A moment bootstrap for the t–J–V model on a two-dimensional net with 8-rings and two sites per cell at n = 3/8

Spin-½ electrons move on an infinite two-dimensional lattice with sites A and B in each cell, and the operators c are projected so that no site is doubly occupied. Each cell's bonds, with the far end's cell offset in brackets, are of two types:
  α: A–B
  β: A–A(0,1), B–B(1,1)
Each site has three bonds.

  H = Σ_bonds [−t T_ij + V n_i n_j + J(S_i·S_j − (1/4) n_i n_j)],

with T_ij = Σ_σ (c†_iσ c_jσ + h.c.), n_i = n_i↑ + n_i↓ and S_i the spin at i. Here t = 1, V = 2 and J = 0.2. There are n = 3/8 electrons per site, or 3/4 per cell, and e is the ground-state energy per site. Which families of operators raise the lower bound on e most?

Bounds on e are rounded outwards (lower ones down, upper ones up), and a tiny safety margin can shift even round values. Gaps and percentages come from the rounded bounds.

For any operators O_a, the matrix ⟨O_a† O_b⟩ is positive semidefinite. The expectation values (moments) of a ground state averaged over the symmetries of H obey this. So the least energy of all symmetric moments that do, and that have the given density, is a lower bound, which a sum of squares certifies. Sites are named by position, so B10 is site B of cell (1,0). The equation of motion
  [c↑(A01), H] = −[c↑(A00) + c↑(B01) + c↑(A02)] + 1.95 [n(A00) + n(B01) + n(A02)] c↑(A01) + 0.1([S(A00) + S(B01) + S(A02)]·σ c(A01))↑ + 0.5 n(A01) [c↑(A00) + c↑(B01) + c↑(A02)] − (S(A01)·σ [c(A00) + c(B01) + c(A02)])↑
suggests which O to try, with σ the Pauli matrices.

Positive density matrices on single bonds, kept throughout, give e ≥ −1.1251. At that optimum the amplitudes g = ⟨c†_i↑ c_j↑⟩ around a site have Σg² = 3 × 0.1875² ≈ 0.105, within Pauli's limit ⟨n↑⟩(1 − ⟨n↑⟩) = 0.1875 × 0.8125 ≈ 0.152. Operators are taken from windows: those of radius 0 to 5, counted in bonds, around the sites A00 A01 hold 2, 6, 14, 30, 54 and 86 sites. Taking as O every c_i and c†_i in the largest window gives −0.8675. That optimum has Σg² = 0.138² + 2 × 0.148² ≈ 0.063. The site is empty, spin up or spin down with probabilities 0.625, 0.1875 and 0.1875, and Cauchy–Schwarz limits Σg² to 0.625 × 0.1875 ≈ 0.117. With windows of radius 0, 1, 2, 3 and 5 this bound is −1.1251, −0.9880, −0.8975, −0.8836 and −0.8675.

Upper bounds come from trial states. Uncorrelated sites, filled at random, have energy 1053/2560. A Fermi sea with one fixed spin direction on each site in a tripled cell (a net spin of 0.19 per site, densities that differ by up to 0.20 on equivalent sites) gives e ≤ −0.4592. Separate strips holding 11/12 of the bonds, in matrix-product states of bond dimension 120, give e ≤ −0.4700. A gap is the distance from a lower bound to −0.4700, relative to the energy 1053/2560 + 0.4700 ≈ 0.8813 gained over the uncorrelated sites.

Each round now tries every remaining family and keeps the best. One-site operators fill the window of radius 3, and the others that of radius 2, which has 13 bonds. Here a pair i, j is a bond; a triple i, j, k is any three connected sites; l is two bonds from i; ñ_i = n_i − 2/3. Adjoints and all spin components are included. The 5-site ρ is the density matrix of the sites A00 B00 A01 B01 B11. A ground state also has ⟨[H, O]⟩ = 0, which is tried for number-conserving O of low degree whose equation needs no new moments. Trials above a size limit were skipped. Each entry is the rise of the rounded lower bound, in percent of the distance 0.3975 from −0.8675 to the upper bound, and 0 stands for anything under 0.05.
family | new moments at first | round 1 | round 2 | round 3 | round 4 | round 5 | round 6
{n_i, S_i, c†_i c_j} | 216 | 37.1 | kept | kept | kept | kept | kept
c_i c_j | 36 | 0 | 0.4 | 0.7 | 1.3 | 0.1 | 0.1
ñ_i c_j | 209 | 26.7 | 7.8 | 2.9 | kept | kept | kept
S_i c_j | 265 | 28.3 | 3.8 | 1.7 | 4.7 | kept | kept
S_i S_j | 52 | 0 | 0 | 1.3 | 0.9 | 0.6 | 0.4
ñ_i ñ_j | 20 | 0 | 7.7 | 2.8 | 2.6 | 3.4 | kept
ñ_i ñ_j c_k | 701 | 0 | 4.7 | 1.1 | not tried | not tried | not tried
c†_i c_l | 128 | 0 | 11.7 | kept | kept | kept | kept
c_i c_l | 74 | 0 | 0 | 1.0 | 0.4 | 0.4 | 0.4
S_i c_l | 472 | 4.1 | 0 | 1.2 | 3.1 | not tried | not tried
5-site ρ | 511 | 9.1 | 5.1 | 2.1 | 2.4 | not tried | not tried
⟨[H, O]⟩ = 0 | 0 | no equations | no equations | 0 | 0 | 0.1 | 0
Once {n_i, S_i, c†_i c_j} is in, the gain from c†_i c_l grows from 0% to 11.7%. Once {n_i, S_i, c†_i c_j} is in, the gain from ñ_i ñ_j grows from 0% to 7.7%. Most of what S_i c_j offered in round 1 is also supplied by {n_i, S_i, c†_i c_j}. Most of what ñ_i c_j offered in round 1 is also supplied by {n_i, S_i, c†_i c_j}.

In the ladder each row adds to those above it. The last columns are some uncertified means at one optimum. Sums and limits use their unrounded values.
added | moments | largest matrix | seconds for this solve alone | lower bound | gap | T_ij on α | n_i n_j on α | T_ij on β | S_i·S_j on β | n_i n_j on β | Σg² | its Cauchy–Schwarz limit
bonds only | 7 | 2 | <0.1 | −1.1251 | 74% | 0.750 | 0.000 | 0.750 | 0.000 | 0.000 | 0.105 | 0.117
c_i | 96 | 86 | 0.3 | −0.8675 | 45% | 0.553 | 0.000 | 0.591 | 0.000 | 0.000 | 0.063 | 0.117
{n_i, S_i, c†_i c_j} | 312 | 86 | 0.5 | −0.7201 | 28% | 0.488 | 0.005 | 0.489 | −0.004 | 0.005 | 0.045 | 0.117
c†_i c_l | 685 | 93 | 1 | −0.6737 | 23% | 0.488 | 0.021 | 0.486 | −0.015 | 0.021 | 0.044 | 0.117
ñ_i c_j | 877 | 112 | 2 | −0.6622 | 22% | 0.496 | 0.032 | 0.496 | −0.022 | 0.030 | 0.046 | 0.117
S_i c_j | 1216 | 138 | 4 | −0.6437 | 20% | 0.493 | 0.034 | 0.496 | −0.002 | 0.034 | 0.046 | 0.117
ñ_i ñ_j | 1325 | 138 | 5 | −0.6301 | 18% | 0.494 | 0.039 | 0.497 | −0.001 | 0.039 | 0.046 | 0.117
c_i c_l | 1373 | 138 | 4 | −0.6285 | 18% | 0.492 | 0.038 | 0.494 | −0.0002 | 0.038 | 0.046 | 0.117

From the bound −0.6285 after round 6, leaving out {n_i, S_i, c†_i c_j} costs 0.0288; c_i costs 0.0233; S_i c_j costs 0.0218; ñ_i c_j costs 0.0156; ñ_i ñ_j costs 0.0135; c†_i c_l costs 0.0100; c_i c_l costs 0.0016.

The gap 0.1585 of the best bound splits among the terms of H by the difference of their uncertified means:
term | coefficient per site | mean in the bound | in the best trial state | part of the gap
T_ij on β bonds | −1 | 0.4941 | 0.3805 | 0.114
n_i n_j on β bonds | 1.95 | 0.0381 | 0.0594 | 0.042
Four smaller terms, not listed, make up 0.003.

Result: −0.6285 ≤ e ≤ −0.4700, a gap of 18%. The best mean-field energy found, −0.4592, is too high by 0.0108 to 0.1693.